Weighted cluster bounds for the spinless model with two repulsions on the cubic lattice of linked octahedra at n = 1/6

Spinless fermions move on an infinite three-dimensional lattice with sites A, B, C, D, E and F in each cell. Each cell's bonds, with the far end's cell offset in brackets, are of three types:
  α: A–B, A–C, A–E, A–F, B–C, B–D, B–F, C–D, C–E, D–E, D–F, E–F, with t = 1, V = 3
  β: A–D(1,0,0), B–E(0,1,0), C–F(0,0,1), with t = 1, V = 3
  γ (farther pairs): A–D, B–E, C–F, with t = 0, V = 0.75
Each site has six bonds.

  H = Σ_bonds [−t T_ij + V n_i n_j],

with T_ij = c†_i c_j + h.c. and n_i = c†_i c_i. There are n = 1/6 fermions per site, or 1 per cell, and e is the ground-state energy per site. How well do clusters of 2 to 14 sites bound e from below?

Bounds are rounded outwards (lower ones down, upper ones up), and a tiny safety margin can shift even round values. Unless stated otherwise, gaps and percentages come from the printed numbers.

Single bonds. Sharing each site's terms equally among its bonds writes H − μ Σ n_i, with μ = −6, as a sum of two-site operators h.
  α, 12 per cell: h = −T_12 + 3 n_1 n_2 + (n_1 + n_2). With N = 0 to 2 fermions the lowest levels are 0, 0 and 5.
  β, 3 per cell: the same h as α.
  γ, 3 per cell: h = 0.75 n_1 n_2 + (n_1 + n_2). The levels are 0, 1 and 2.75.
A cell has ⟨Σ n_i⟩ = 1, so e ≥ [12 × (0) + 3 × (0) + 3 × (0) − 6]/6 = −1.0000.

Upper bounds come from trial states. Uncorrelated sites, filled at random, have energy 0.21875. A Hartree–Fock state with about equal densities on all sites gives e ≤ −0.6469. Separate rods holding 8/9 of the bonds, in matrix-product states of bond dimension 33, give e ≤ −0.6353. A gap is the distance from a lower bound to −0.6469, relative to the energy 0.21875 + 0.6469 ≈ 0.8657 gained over the uncorrelated sites.

Anderson's clusters. Averaging a ground state over the lattice's symmetries keeps its energy and gives equivalent terms equal means. All sites are equivalent. So if a cluster operator h has the same total coefficient, for each type of term, as one cell of H − μ Σ n_i, then 6e − μ = ⟨h⟩, which is at least the lowest level λ of h over all sectors of particle number. Each bound has its own best μ, and a cluster's means refer to a mixture of the lowest states of h with the right density. Several clusters (I, II, …) may share h, and then their λ add. In equal sharing, each of them counts once for every symmetric copy that it has per cell. The table gives the lower bound on e when each total is shared equally, and when the shares are optimized. Sites are named by position, so B100 is site B of cell (1,0,0).
row | sites | shape | bonds | largest sector | equal weights | optimized | gap | seconds
(a) | A000 B000 D000; A000 B000 E010 | triangle; path | 2α 1γ; 1α 1β | 3 | −0.9867 | −0.8334 | 22% | <0.1
(b) | A000 B000 D000 E010 | triangle, one dangling site | 2α 1β 1γ | 6 | −1.0001 | −0.8334 | 22% | <0.1
(c) | A000 B000 C000 D000 F001 | four triangles, one dangling site | 5α 1β 1γ | 10 | −0.9191 | −0.8334 | 22% | <0.1
(d) | A000 B000 C000 D000 E000 F001 | ten triangles, one dangling site | 8α 1β 2γ | 20 | −0.9010 | −0.8334 | 22% | <0.1
(e) | A000 B000 C000 D000 E000 F000 F001 | 20 triangles, one dangling site | 12α 1β 3γ | 35 | −0.7782 | −0.7231 | 8.8% | 0.2
(f) | A000 B000 C000 D000 E000 F000 F001 E010 | 20 triangles, two dangling sites | 12α 2β 3γ | 70 | −0.7217 | −0.6930 | 5.3% | 0.2
(g) | A000 B000 C000 D000 E000 F000 A001 B001 F001 | 21 triangles | 15α 1β 3γ | 126 | −0.7929 | −0.7016 | 6.3% | 0.4
(h) | A000 B000 C000 D000 E000 F000 F001 E010 D100 | 20 triangles, three dangling sites | 12α 3β 3γ | 126 | −0.6942 | −0.6809 | 3.9% | 0.2
(i) | A000 B000 C000 D000 E000 F000 A001 B001 D001 F001 | 24 triangles | 17α 1β 4γ | 252 | −0.8078 | −0.6936 | 5.4% | 0.6
(j) | A010 B100 A110 B110 C110 D110 E110 F110 E120 D210 | 20 triangles, four dangling sites | 12α 4β 3γ | 252 | −0.6887 | −0.6751 | 3.3% | 0.5
(k) | A000 B000 C000 D000 E000 F000 A001 B001 C001 D001 E001 F001 | 40 triangles | 24α 1β 6γ | 924 | −0.8027 | −0.6834 | 4.2% | 1
(l) | A011 B101 C110 A111 B111 C111 D111 E111 F111 F112 E121 D211 | 20 triangles, six dangling sites | 12α 6β 3γ | 924 | −0.6687 | −0.6653 | 2.1% | 0.9
(m) | A000 B000 C000 D000 E000 F000 A001 B001 C001 D001 E001 F001 E010 E011 | 40 triangles, two dangling sites | 24α 3β 6γ | 3432 | −0.7203 | −0.6789 | 3.7% | 6
With equal weights (b), (g), (i), (k) and (m) each lose to some smaller cluster. Optimized, (l) with 12 sites beats every equal-weight row. At equal size, optimized (h) beats (g), (j) beats (i) and (l) beats (k) despite having fewer bonds.

Number the sites as listed, from 1. Row (a) has bonds α 12 23, γ 13 in I and α 12, β 23 in II. Its optimized weights, at μ = −5, round to
  h on I = −5.76(T_12 + T_23)/2 + 18(n_1 n_2 + n_2 n_3)/2 + 2.25 n_1 n_3 + 5.76(n_1 + n_3)/2 + 5.76 n_2.
  h on II = −6.24 T_12 − 3 T_23 + 18 n_1 n_2 + 9 n_2 n_3 + 6.24 n_1 + 9.24 n_2 + 3 n_3.
With 0, 1, 2, … fermions the lowest levels are about 0.000, 0.000, 6.52, 31.77 on I; 0.000, 0.000, 6.30, 45.48 on II. The proved minima give e ≥ [−0.0001 − 0.0001 − 5]/6 ≥ −0.8334.

Row (h) has bonds α 12 13 15 16 23 24 26 34 35 45 46 56, β 19 28 37, γ 14 25 36. In its certificate, at μ = −0.27, h is the sum over rows of the coefficient times the average of the operators.
operators | equal share | mean at equal shares (uncertified) | optimized coefficient, rounded
T_ij on α bonds, total −12:
  T_12, T_13, T_23 | 1/4 | 0.29 | −5.92
  T_15, T_16, T_24, T_26, T_34, T_35 | 1/2 | 0.32 | −5.33
  T_45, T_46, T_56 | 1/4 | 0.31 | −0.75
n_i n_j on α bonds, total 36:
  n_1 n_2, n_1 n_3, n_2 n_3 | 1/4 | 0.01 | 11.05
  n_1 n_5, n_1 n_6, n_2 n_4, n_2 n_6, n_3 n_4, n_3 n_5 | 1/2 | 0.002 | 14.76
  n_4 n_5, n_4 n_6, n_5 n_6 | 1/4 | 0.0009 | 10.19
n_i, total 1.62:
  n_1, n_2, n_3 | 1/3 | 0.18 | 6.06
  n_4, n_5, n_6 | 1/3 | 0.16 | −4.1
  n_7, n_8, n_9 | 1/3 | 0.16 | −0.34
The terms that leave no choice add −3(T_19 + T_28 + T_37)/3 + 9(n_1 n_9 + n_2 n_8 + n_3 n_7)/3 + 2.25(n_1 n_4 + n_2 n_5 + n_3 n_6)/3.
The levels are about 0.00, −3.816, −3.805, −3.813, −3.811, −1.74, 3.26, 12.14, 28.69, 48.87. The proved minimum gives e ≥ [−3.8161 − 0.27]/6 ≥ −0.6811. A separate certificate, not shown, has less rounded coefficients, and its own minimum over all particle numbers gives −0.6809. Equal weights let ⟨T_15⟩ exceed ⟨T_12⟩ by 0.03, and the optimum brings both to about 0.31.

Reweighting (h) gains 0.0133, or 28% of its gap at equal weights. By the unrounded bounds of separate runs, reweighting only n_i n_j gives 44% of that gain, only T_ij gives 30% and only n_i gives 13%. Reweighting all but n_i n_j gives 99%, all but T_ij gives 48% and all but n_i gives 54%.

The gap 0.0340 of (h) splits among the terms of H by the difference of their uncertified means:
term | coefficient per site | mean in the bound | in the best trial state | part of the gap
T_ij on α bonds | −2 | 0.31320 | 0.32530 | −0.0242
T_ij on β bonds | −0.5 | 0.16045 | 0.08744 | 0.0365
n_i n_j on α bonds | 6 | 0.00155 | 0.00132 | −0.0014
n_i n_j on β bonds | 1.5 | 0.00937 | 0.02587 | 0.0248
n_i n_j on γ bonds | 0.375 | 0.00649 | 0.00179 | −0.0018
These approximate parts add up to 0.0339.

Result: −0.6653 ≤ e ≤ −0.6469, a gap of 2.1%. The lower bound comes from row (l), by a separate certificate that is not shown.